Rydberg blockade on a 6-site fragment of the body-centred cubic lattice, at detuning Δ = 2

Among 6 atoms, the blockaded pairs are 1–3, 1–4, 2–3, 2–4, 3–5, 3–6, 4–5, 4–6. No such pair may be doubly excited. In units of half the Rabi frequency, H = −Σ σˣᵢ − Δk on the allowed configurations, where k counts excited atoms and Δ = 2. Bound the lowest energy E₀.

Bounds, including those on Hψ/ψ, ⟨k⟩ and the cliques' levels, are rounded outwards (lower ones down, upper ones up). Widths come from the printed bounds.

Keeping the blockade only inside the cliques {1}, {2}, {3,5}, {4,6} enlarges the space, which can only lower the energy. Each clique is then a superatom whose drive grows as √size, with lowest level −(2 + √(4 + 4×2))/2 > −2.733 and −(2 + √(4 + 4×1))/2 > −2.415, so E₀ ≥ −2×2.733 − 2×2.415 = −10.296.

Off-diagonal elements are ≤ 0, so E₀ ≥ min Hψ/ψ for any ψ > 0 (Barta). The N(k) configurations with k excitations leave at most F(k) atoms free to be excited. Take ψ = 1.72ᵏ. Then Hψ/ψ (last column) is lowest for an excited set that leaves the most free:
k | N | such a set | its free atoms | F | −k/1.72 − 2k − 1.72F ≥
0 | 1 | {} | {1…6} | 6 | −10.32
1 | 6 | {1} | {2,5,6} | 3 | −7.75
2 | 7 | {1,2} | {5,6} | 2 | −8.61
3 | 4 | {1,2,5} | {6} | 1 | −9.47
4 | 1 | {1,2,5,6} | {} | 0 | −10.33
So this ψ gives E₀ ≥ −10.33. From above, ψ = 2.7ᵏ weights the rows by N×7.29ᵏ ≈ 1, 43.7, 372, 1550, 2824. The unrounded weights give ⟨k⟩ ≥ 3.492, so E₀ ≤ −(2 + 2/2.7)⟨k⟩ ≤ −9.57.

Now let ψ be any function of k. Barta gives E₀ ≥ −9.66 if every ratio r(k) = ψ(k+1)/ψ(k) has F(k)r(k) ≤ 9.66 − 2k − k/r(k−1). Rounding each down:
  r(0) = 9.66/6 → 1.61
  r(1) = (9.66 − 2 − 1/1.61)/3 → 2.346
  r(2) = (9.66 − 4 − 2/2.346)/2 → 2.403
  r(3) = (9.66 − 6 − 3/2.403)/1 → 2.411
and finally 9.66 − 8 − 4/2.411 ≈ 0.00094 ≥ 0. This is a tridiagonal eigenproblem with squared off-diagonals (k+1)F(k) = 6, 6, 6, 4. Rayleigh's upper bound replaces F(k) by its mean (k+1)N(k+1)/N(k), giving 6, 2²×7/6 ≈ 4.67, 3²×4/7 ≈ 5.14, 4²×1/4 ≈ 4.00.

Or each excited atom brings its own factor:
atoms | neighbours | factor | true occupation ≈
1, 2, 5, 6 | 1: {3,4} | 2.27 | 0.85
3, 4 | 3: {1,2,5,6} | 0.35 | <0.0001
Of the 19 configurations, none is worse than the first of these three:
  none excited, all free: −4×2.27 − 2×0.35 ≥ −9.780
  {1,2,5,6} excited, none free: −8 − 4/2.27 ≥ −9.763
  {3,4} excited, none free: −4 − 2/0.35 ≥ −9.715
So E₀ ≥ −9.780, against −10.33 with one factor.

Barta's and Rayleigh's bounds, each optimized separately, with parameters counted after symmetry and widths relative to the 1.656984 that driving provably gains below −8:
  ψ(k), from the two tridiagonal eigenvalues (4 parameters): [−9.6592, −9.5797], 4.8%
  a factor per excited atom (2 parameters): [−9.7641, −9.6569], 6.5%
  × a function of k (5 parameters): [−9.65719, −9.65698], 0.013%
  × a factor per free atom (6 parameters): [−9.656985, −9.656984], <0.001%
  eigenvector (all 19 configurations): [−9.656985, −9.656984]

Eigenvectors also give E₀ ≥ −8.8154 at Δ = 1.75 and −10.5209 at 2.25. By concavity in Δ, the ground state's ⟨k⟩ lies between 4(9.656984 − 8.8154) = 3.366336 and 4(10.5209 − 9.656984) = 3.455664. So a measurement finds the one maximum independent set with probability ≥ ⟨k⟩ − 3 ≥ 0.366336 (numerically 0.53).